The transverse-field Ising model on a 9-site fragment of the face-centred cubic lattice, at Γ = 1.5

With Pauli matrices on 9 sites, H = C − Γ Σ Xᵢ and C = Σ J ZᵢZⱼ over 18 bonds:
J = 1 on 1–2, 1–3, 1–4, 1–5, 1–6, 2–6, 3–5, 3–6, 4–5, 4–7, 4–8, 4–9, 5–6, 5–8, 5–9, 6–9, 7–9, 8–9
Bound the lowest energy E₀.

Bounds are rounded outwards (lower ones down, upper ones up), and the values g(b) are rounded down before they are summed. Errors come from the printed bounds.

C is least, −8, in 4 configurations, such as {1,6,7,8} down, which frustrates 1–6, 3–5, 4–5, 4–9, 5–9. So −8 − 9×1.5 = −21.5 ≤ E₀ ≤ −13.5, the energy with every X = 1. Give each site half of its bonds' energy, of size at most ½Σ|J|. Xᵢ anticommutes with that, so E₀ ≥ −2×√(1.5² + 1²) − 2×√(1.5² + 1.5²) − 4×√(1.5² + 2.5²) − √(1.5² + 3²) ≥ −22.865. That ignores frustration. Sharing out only 0.35C, and bounding the rest by C's minimum, E₀ ≥ −0.65×8 − 2×√(1.5² + 0.35²) − 2×√(1.5² + 0.525²) − 4×√(1.5² + 0.875²) − √(1.5² + 1.05²) ≥ −20.237.

No off-diagonal element is positive, so E₀ ≥ min Hψ/ψ over configurations, for any ψ > 0 (Barta). Take ψ = r^(C/2) with r = 0.797. If flipping site i raises C by 2bᵢ, then Hψ/ψ = Σ g(bᵢ) with g(b) = −b/2 − 1.5×0.797ᵇ, which is at least −3.385 at b = 6, −2.983 at 5, −2.606 at 4, −2.26 at 3, −1.953 at 2, −1.696 at 1, −1.5 at 0, −1.383 at −1, −1.362 at −2, −1.463 at −3, −1.718 at −4, −2.165 at −5, −2.853 at −6. The worst configuration at each value of C:
C | configurations | down spins of the worst | Hψ/ψ
−8 | 4 | {1,6,7,8} | 3g(3) + 2g(2) + 3g(1) + g(0) ≥ −17.274
−6 | 38 | {2,3,4,5} | 2g(3) + 2g(2) + 3g(1) + g(0) + g(−1) ≥ −16.397
−4 | 92 | {1,6,8} | 3g(3) + g(2) + g(1) + g(0) + 2g(−1) + g(−2) ≥ −16.057
−2 | 100 | {2,3,4} | g(5) + g(3) + g(2) + g(1) + g(0) + 2g(−1) + g(−2) + g(−3) ≥ −15.983
0 | 96 | {2,3,5} | g(4) + g(2) + 3g(1) + g(−1) + g(−2) + 2g(−3) ≥ −15.318
2 | 86 | {1,6} | 2g(3) + g(2) + g(1) + 2g(−2) + 3g(−3) ≥ −15.282
4 | 32 | {2,4} | g(5) + g(2) + g(0) + 2g(−1) + 3g(−3) + g(−4) ≥ −15.309
6 | 24 | {5} | g(6) + 2g(−1) + 2g(−2) + 4g(−3) ≥ −14.727
8 | 28 | {2,3} | g(3) + g(2) + 2g(−1) + g(−2) + g(−3) + g(−4) + 2g(−5) ≥ −15.852
10 | 2 | {2,7} | 2g(2) + 6g(−3) + g(−6) ≥ −15.537
12 | 4 | {3} | g(3) + 2g(−2) + 3g(−3) + g(−4) + 2g(−5) ≥ −15.421
14 | 4 | {2} | g(2) + g(−2) + 4g(−3) + 2g(−5) + g(−6) ≥ −16.35
18 | 2 | {} | 2g(−2) + 2g(−3) + 4g(−5) + g(−6) ≥ −17.163
So Barta's bound is E₀ ≥ −17.274.

The eigenvector certifies −15.52170 ≤ E₀ ≤ −15.52169. It has mean X ≈ 0.89, and weight ≈ 0.077 on the 4 minima of C. Optimized Barta and Rayleigh bounds, with sizes counted after symmetry, and errors from that upper end relative to the 2.02169 that it gains below −13.5:
  log ψ ∝ C (1 parameter): −17.261 (86%) and −15.458 (3.2%)
  a weight per bond (6 parameters): −16.523 (50%) and −15.478 (2.2%)
  + ZᵢZⱼ at distance 2 (12 parameters): −15.817 (15%) and −15.5176 (0.20%)
  + all ZᵢZⱼ (14 parameters): −15.723 (10%) and −15.5197 (0.098%)
  + any function of each bᵢ (22 parameters): −15.584 (3.1%) and −15.52143 (0.013%)
Minimizing ⟨H⟩ subject only to ⟨O†O⟩ ≥ 0 needs no enumeration. It gives −15.689 (8.3%; 46 moments) with O spanned by 1 and single Paulis, −15.689 (8.3%; 105 moments) with bond ZZ too and −15.5262 (0.22%; 624 moments, 0.8 s) with all bond strings.

The two simple lower bounds at other fields, each retuned, with wC shared out among the sites and the rest bounded by C's minimum:
Γ | w | anticommutation ≥ | r | Barta ≥ | E₀ ≤
0.25 | 0.05 | −10.05 | 0.575 | −8.99 | −8.40
1 | 0.25 | −16.17 | 0.746 | −13.60 | −11.74
3 | 0.7 | −32.48 | 0.8727 | −29.41 | −28.17
10 | 1 | −92.00 | 0.954 | −90.90 | −90.41